Proving the ground-state spin of a dimer of edge-sharing t₂g ions with four electrons as the hopping varies

The cluster has six orbitals and four electrons, with model parameters in eV:
- ions A and B: orbitals xz, yz and xy at ε = 0; U = 3, J = 0.7
Each atom has Σ εᵢnᵢ + U Σ nᵢ↑nᵢ↓, plus Kanamori's (U − 5J/2)nᵢnⱼ − 2J Sᵢ·Sⱼ + J(c†ᵢ↑c†ᵢ↓cⱼ↓cⱼ↑ + h.c.) for each pair of its orbitals. The hopping −t Σσ (c†ᵢσ cⱼσ + h.c.) has t = 0.6 for A(xy)–B(xy); t = −0.2 for A(xz)–B(yz) and A(yz)–B(xz).

Let H(λ) be this Hamiltonian with every hopping multiplied by λ. E(S) is the finite model's lowest energy with four electrons and total spin S. Which spin is lowest at each point of 1 ≤ λ ≤ 2.4?

Lower bounds are rounded down, intervals where the spin is proved are rounded inwards, and those that contain a crossing outwards. Percentages come from the printed intervals.

Values on a grid prove nothing in between, but each E is a minimum of functions linear in λ, and so is concave. It therefore lies above the chord through any two lower bounds, between their points, and below the straight line ⟨H(λ)⟩ of any one trial state, whose slope is that state's hopping energy per unit λ. The lower bounds below come from verified Cholesky factorizations (the numbers of multiplets are 105 for S = 1 and 15 for S = 2; 0.1 s in all), and the lines from the lowest state at each point, rounded upwards.

λ | E(1) ≥ | line above E(1) | E(2) ≥ | line above E(2) | other spins ≥
1 | 1.4718 | 2.2085 − 0.7365λ | 1.3321 | 2.0294 − 0.6972λ | 1.4650
1.5 | 1.0049 | 2.6527 − 1.0984λ | 0.9683 | 2.092 − 0.749λ | 1.0710
1.6 | 0.8925 | 2.7282 − 1.1472λ | 0.8932 | 2.1008 − 0.7547λ | 0.9775
2.4 | −0.1285 | 3.1534 − 1.3674λ | 0.2779 | 2.1474 − 0.7788λ | 0.0992

The lines above E(1) from λ = 1.6 and 2.4 meet at λ ≈ 1.931, at a height of 0.5130. The nearest rival chord, under the other spins, is at 0.6141 there and clears both ends too, so S = 1 on that whole interval. Between λ = 1.5 and 1.6, the chord under E(1) minus the line 2.092 − 0.749λ above E(2) goes from 0.0364 to −0.0011, which gives S = 2 from 1.5 up to 1.597. The points were chosen one at a time, each near the middle of a long stretch that was still open. Using every interval's chords and the lines from its two ends, they decide this much:

point added | proved | share of the range left open
1 and 2.4 | S = 2 on (1, 1.31); S = 1 on (1.82, 2.4) | 36%
1.5 | S = 2 on (1, 1.571); S = 1 on (1.612, 2.4) | 2.9%
1.6 | S = 2 on (1, 1.5978); S = 1 on (1.5987, 2.4) | 0.064%

The quintet and the triplet cross somewhere in 1.5978 ≤ λ ≤ 1.5987. At λ = 1.6 their lines' slopes are −0.7547 and −1.1472, so raising λ favours the triplet.